Free energy of a lattice gas with plaquette interactions

Each site of the infinite square lattice is empty (0) or occupied (1). Every 2×2 block has Boltzmann weight 2 with no particle, just an adjacent pair, just a diagonal pair or four particles; 1 with one particle; and is otherwise forbidden. Bound κ = lim Z^(1/N), where Z sums these weights on a rectangle of N sites with free boundaries. The free energy per site is −kT ln κ.

Bounds are rounded outwards (lower ones down, upper ones up). Gaps and percentages come from the printed numbers.

Let λₙ and μₙ be the growth factors of Z per row on an open strip and on a cylinder, with rows of n sites. Building Z column by column instead uses a matrix S that is symmetric, because the weights are mirror symmetric. Rayleigh's principle for S, with half of a strip as trial vector, gives κ^(n−m) ≥ λₙ/λₘ for odd m < n, and tr Sⁿ gives κⁿ ≤ μₙ for even n (Calkin–Wilf).

Each growth factor is the top eigenvalue of a transfer matrix T. Rows equivalent under spatial symmetry form one class, as do those joined by a slash, which continue alike. Entry (i, j) sums the weights of all rows of class j that can follow one of class i. Rows that are forbidden, or that nothing can follow, are left out.

Strip of 1, on 0, 1: T = [1 1; 1 1], so λ₁ = 2.
Strip of 2, on 00, 01, 11: T = [2 2 2; 1 4 0; 2 0 2] has the characteristic factor x³ − 8x² + 14x + 4, so λ₂ ≈ 5.1028.
Cylinder of 2, joined both ways round, on 00, 01, 11: T = [4 2 4; 1 8 0; 4 0 4] has the characteristic factor x³ − 16x² + 62x + 8, so μ₂ ≈ 9.0567.
Strip of 3, on 000, 001, 010/101, 011, 111: T = [4 4 2 4 4; 2 5 4 4 0; 1 4 8 0 0; 2 4 0 4 0; 4 0 0 0 4] maps (50, 46, 43, 30, 21) to (674, 622, 578, 404, 284), so 578/43 ≤ λ₃ ≤ 284/21. Numerically, λ₃ ≈ 13.483.
Cylinder of 3, on 000, 001, 011, 111: T = [8 6 6 8; 2 12 8 0; 2 8 8 0; 8 0 0 8] maps (49, 37, 30, 30) to (1034, 782, 634, 632), so 632/30 ≤ μ₃ ≤ 782/37. Numerically, μ₃ ≈ 21.121.
Strip of 4, on 0000, 0001, 0010, 0011, 0101, 0110, 0111, 1001, 1011, 1111: T = [8 8 4 8 2 2 8 2 4 8; 4 10 5 2 4 4 8 4 4 0; 2 5 10 4 8 0 0 2 8 0; 4 2 4 16 0 0 0 0 4 0; 1 4 8 0 16 0 0 4 0 0; 2 8 0 0 0 8 0 8 0 0; 4 8 0 0 0 0 8 0 0 0; 2 8 4 0 8 8 0 8 0 0; 2 4 8 4 0 0 0 0 8 0; 8 0 0 0 0 0 0 0 0 8] maps (41, 38, 34, 24, 31, 24, 17, 35, 22, 12) to (1460, 1346, 1202, 848, 1101, 858, 604, 1242, 778, 424), so 848/24 ≤ λ₄ ≤ 858/24. Numerically, λ₄ ≈ 35.459.
Cylinder of 4, on 0000, 0001, 0011, 0101, 0111, 1111: T = [16 16 16 2 16 16; 4 25 8 8 16 0; 4 8 32 0 0 0; 1 16 0 32 0 0; 4 16 0 0 16 0; 16 0 0 0 0 16] maps (20, 15, 10, 13, 9, 9) to (1034, 783, 520, 676, 464, 464), so 464/9 ≤ μ₄ ≤ 783/15. Numerically, μ₄ ≈ 51.953.
Cylinder of 6, on 000000, 000001, 000011, 000101, 000111, 001001, 001011, 001111, 010101, 010111, 011011, 011111, 111111: T = [64 96 96 24 96 12 48 96 2 24 12 96 64; 16 108 40 57 36 24 80 32 8 48 16 64 0; 16 40 100 8 32 16 64 64 0 0 16 0 0; 4 57 8 108 16 36 64 0 32 64 0 0 0; 16 36 32 16 128 0 0 0 0 16 0 0 0; 4 48 32 72 0 72 64 0 32 0 64 0 0; 4 40 32 32 0 16 144 0 0 0 0 0 0; 16 32 64 0 0 0 0 64 0 0 0 0 0; 1 24 0 96 0 48 0 0 128 0 0 0 0; 4 48 0 64 16 0 0 0 0 64 0 0 0; 4 32 32 0 0 64 0 0 0 0 64 0 0; 16 64 0 0 0 0 0 0 0 0 0 64 0; 64 0 0 0 0 0 0 0 0 0 0 0 64] maps (26, 20, 13, 16, 9, 16, 11, 7, 13, 8, 8, 6, 6) to (8746, 6820, 4468, 5428, 3088, 5416, 3672, 2336, 4474, 2744, 2696, 2080, 2048), so 2336/7 ≤ μ₆ ≤ 2080/6. Numerically, μ₆ ≈ 339.59.

Each eigenvalue lies between a Rayleigh quotient and the largest ratio (Tv)ᵢ/vᵢ of a positive vector (Collatz–Wielandt), and what follows uses those enclosures unrounded, or the exact values. The table skips some odd n, takes the best m, and gives the least gap so far in ln κ over the estimated entropy, Δ ≈ 0.46 per site.
n | m | κ ≥ | κ ≤ | gap/Δ | time
2 | 1 | 2.5513 | 3.0095 | 36% | <0.01 s
3 | 1 | 2.5963 | – | 32% | <0.01 s
4 | 3 | 2.6299 | 2.6848 | 4.5% | <0.01 s
5 | 3 | 2.6308 | – | 4.4% | <0.01 s
6 | 5 | 2.6316 | 2.6414 | 0.81% | <0.01 s
8 | 7 | 2.6317 | 2.6338 | 0.17% | <0.01 s
10 | 9 | 2.63177 | 2.63222 | 0.037% | 0.01 s
12 | 11 | 2.63177 | 2.63189 | 0.0099% | 0.04 s
14 | 13 | 2.631781 | 2.631806 | 0.0021% | 0.2 s
16 | 15 | 2.6317817 | 2.6317878 | 0.00050% | 0.8 s

Parity matters here: λ₃/λ₂ = 2.642 exceeds κ. In ln κ, the row n = 4 lies 0.16% of Δ below the best lower bound and 4.3% above the best upper one, whereas the naive λ₄^(1/4) = 2.440 lies 16% below the lower.

Altogether 0.9676610 ≤ ln κ ≤ 0.9676634. Averaging each interaction independently, like Pauling, gives κ ≈ 2 × 5/4 = 2.5000, whose logarithm lies 11% of Δ below the lower bound.